Weighted clusters for the spin-1/2 Heisenberg model on a 3/8-depleted square lattice, J = (0.6, 1, 1)

Spins 1/2 sit on an infinite square lattice with 3/8 of its sites removed. Its 2D cell has five sites (A1, A2, B1, B2, C), and A2(1,0) is A2 shifted by (1,0) cells. Each cell's six bonds form three symmetry classes:
class 1, J₁ = 0.6: A1–A2, A1–A2(1,0) (making chains)
class 2, J₂ = 1: B1–C, B2–C(0,−1) (making three-site paths)
class 3, J₃ = 1: A1–B2, A2–B1 (making dimers)
H = Σ J Sᵢ·Sⱼ counts each bond once, with ħ = 1. Bound the ground-state energy per site, e.

Bounds are rounded outwards (lower ones down, upper ones up). Unless stated otherwise, gaps and percentages come from the printed numbers.

Let c₁, c₂, c₃ be the means of ⟨S·S⟩ over each class. Then e = 0.24 c₁ + 0.4 c₂ + 0.4 c₃. Adding angular momenta shows c₂ + c₃ ≥ −1 on a two-arm star (B1, A2, C), 2c₂ ≥ −1 on a two-arm star (C, B1, B2(0,1)) and 2c₁ + c₃ ≥ −5/4 on a three-arm star (A1, A2, B2, A2(1,0)). Multiplying by 0.28, 0.06 and 0.12 and summing gives e ≥ −0.4900.

Any state bounds e from above. These repeat a unit along the given cell vectors, perhaps with commuting or disjoint gates on top, so that interval arithmetic can evaluate them on the infinite lattice.
optimized unit | repeated by | e ≤
ten unentangled spins | (1,2) (1,0) | −0.26 + 10⁻⁶
ten spins with 12 commuting gates exp(−iθSᶻSᶻ), one a bond, in local axes | (1,2) (1,0) | −0.4014
one 10-site cluster | (1,2) (1,0) | −0.4133
two 10-site clusters joined by two 4-site gates | (2,0) (1,2) | −0.4236

For Anderson's cluster bound, spread one cell's total couplings, 1.2 for c₁, 2 for c₂ and 2 for c₃, over the matching terms in a cluster, to make an operator W. Averaged over its symmetry copies, ⟨W⟩ = 5e in the ground state, so e ≥ λ/5 for its lowest eigenvalue λ. The weights can be tuned, and other terms added with weights that cancel over equivalent places, since neither changes that average. These are six of 43 clusters tried with tuned weights, each the best trade-off of bound and simplicity in its size range, except V, picked as a weaker contrast:
I, A1 with its three neighbours and three further sites: A1, B2, C(0,−1), B1(0,−1), A2(0,−1), A2, A2(1,0)
II, C with its two neighbours and six further sites: C, B1, B2(0,1), A2, A1(0,1), A1, A1(−1,0), A2(0,1), A2(1,1)
III, A1 with its three neighbours and seven further sites: A1, B2, C(0,−1), B1(0,−1), A2(0,−1), A2, A2(1,0), B1, B1(1,0), A1(1,0), A1(−1,0)
IV, B1 with its two neighbours and ten further sites: B1, A2, C, B2(0,1), A1(0,1), A1, A1(−1,0), B2, B2(−1,0), A2(0,1), A2(1,1), C(0,−1), C(−1,−1)
V, C with its two neighbours and ten further sites: C, B1, B2(0,1), A2, A1(0,1), A1, A1(−1,0), A2(0,1), A2(1,1), A2(1,0), A2(−1,0), A1(1,1), A1(−1,1)
VI, a dodecagon with four of its six neighbours: A1, A2, B1, C, B2(0,1), A1(0,1), A2(1,1), A1(1,1), B2(1,1), C(1,0), B1(1,0), A2(1,0), A1(1,0), A1(−1,0), A2(0,1), A2(2,1)

The table has certified lower bounds on e, with the number of free weights in brackets. The gap is from a row's best bound to the best trial state's energy, relative to that energy's magnitude, 0.4236.
cluster | sites | bonds by class | equal weights | tuned weights | added pair terms | added four-site terms | gap | seconds
I | 7 | 2+2+2 | −0.4740 | −0.4557 (2) | −0.4556 (4) | −0.4556 (10) | 7.6% | <0.1
II | 9 | 4+2+2 | −0.4475 | none free | none free | none free | 5.6% | <0.1
III | 11 | 4+2+4 | −0.4634 | −0.4459 (4) | −0.4422 (10) | −0.4417 (34) | 4.3% | 0.8
IV | 13 | 4+4+4 | −0.4580 | −0.4439 (5) | −0.4404 (16) | not run | 4.0% | 2
V | 13 | 8+2+2 | −0.4850 | −0.4475 (1) | −0.4429 (4) | not run | 4.6% | 1
VI | 16 | 8+4+4 | −0.4460 | −0.4458 (1) | −0.4402 (7) | not run | 3.9% | 22
On VI, tuned weights close 0.89% of the gap from −0.4460 and added pair terms 25%. The 11 sites of III beat the 13 of V by 0.0012.

Number the sites of IV from 1 to 13. Each row's terms share its weight evenly.
for | terms | equal weight | mean in a ground state of that W | tuned weight
c₁ | 2–6, 2–7 | 0.6 | −0.312 | 0.84
c₁ | 5–10, 5–11 | 0.6 | −0.407 | 0.36
c₂ | 1–3 | 0.5 | −0.417 | 0.99
c₂ | 3–4 | 0.5 | −0.481 | 0.85
c₂ | 8–12, 9–13 | 1 | −0.561 | 0.16
c₃ | 1–2 | 0.5 | −0.462 | 1.02
c₃ | 4–5 | 0.5 | −0.387 | 0.66
c₃ | 6–8, 7–9 | 1 | −0.423 | 0.32
Equal weights let c₂ be −0.561 on 8–12 but −0.417 on the equivalent 1–3. Tuning gives these two terms the weights 0.080 and 0.99, and both means become −0.440 in a mixture of the tuned W's lowest states. For total Sᶻ = 1/2, 3/2, 5/2, 7/2, 9/2, W's lowest levels are −2.2195, −2.2195, −2.1003, −1.9208, −1.5129, and no other sector goes below the least of them. With these rounded weights, interval Cholesky factorization proves W ≥ −2.2196, so e ≥ −0.4440. The table's −0.4439 comes from a separate certificate, with the weights tuned to seven decimals.

That optimum still tells apart operators that the lattice makes equivalent. Added terms equalize the sets (a), (b) and (c) in turn, each the best of up to four tried, using five of the eleven further free weights.
set | added terms | mean just before its turn | weight
(a) | S·S on 6–7 | 0.187 | −0.06
(a) | S·S on 10–11 | 0.250 | 0.06
(b) | S·S on 2–12, 2–13 | −0.123 | 0.26
(b) | S·S on 3–6, 3–7 | −0.165 | −0.22
(b) | S·S on 3–10, 3–11 | −0.163 | −0.04
(c) | S·S on 2–3 | 0.198 | −0.29
(c) | S·S on 3–5 | 0.198 | −0.11
(c) | S·S on 6–12, 7–13 | 0.226 | 0.4
The eight earlier weights are now 0.84, 0.36, 0.94, 0.79, 0.27, 1.06, 0.59, 0.35. With this rounding, W ≥ −2.2045, so e ≥ −0.4409, a gain of 0.0031. With unrounded weights, the three steps bring 30%, 18% and 52% of the gain. The table's −0.4404 comes from a separate certificate, with all 16 free weights tuned to seven decimals.

The best lower bound is the table's entry for VI with added pair terms, whose certificate isn't printed. So −0.4402 ≤ e ≤ −0.4236, which is 0.1636 to 0.1802 below the unentangled state's −0.26. Quantum Monte Carlo on 1000 sites at temperature 1/40 gives an uncertified −0.4294 ± 0.0001, 65% of the way from the lower bound to the upper.
uncertified mean | optimum of cluster VI | best trial state | difference × coefficient in e
c₁ | −0.2853 | −0.2471 | 0.0092
c₂ | −0.4282 | −0.4366 | −0.0034
c₃ | −0.5009 | −0.4742 | 0.0107
The last column adds up to 0.0165, which differs from cluster VI's gap of 0.0166 owing to rounding.

Retuning cluster IV, without added terms, at other values of J₃ gives these bounds, beside its uncertified means:
J₃ | e ≥ | c₁ | c₂ | c₃
0.25 | −0.3334 | −0.47 | −0.50 | −0.21
0.5 | −0.3612 | −0.42 | −0.48 | −0.33
0.75 | −0.3990 | −0.37 | −0.46 | −0.42
1.25 | −0.4944 | −0.28 | −0.41 | −0.53
1.5 | −0.5495 | −0.24 | −0.38 | −0.57
2 | −0.6709 | −0.17 | −0.30 | −0.64
Used as a trial state at another J₃, the original ground state has energy e + (0.4 c₃)(J₃ − 1), which can't be below that row's bound. Since e ≤ −0.4236, J₃ = 2 gives c₃ ≥ (−0.6709 + 0.4236)/0.4 ≥ −0.619 and J₃ = 0.5 gives c₃ ≤ (−0.3612 + 0.4236)/(−0.2) ≤ −0.312.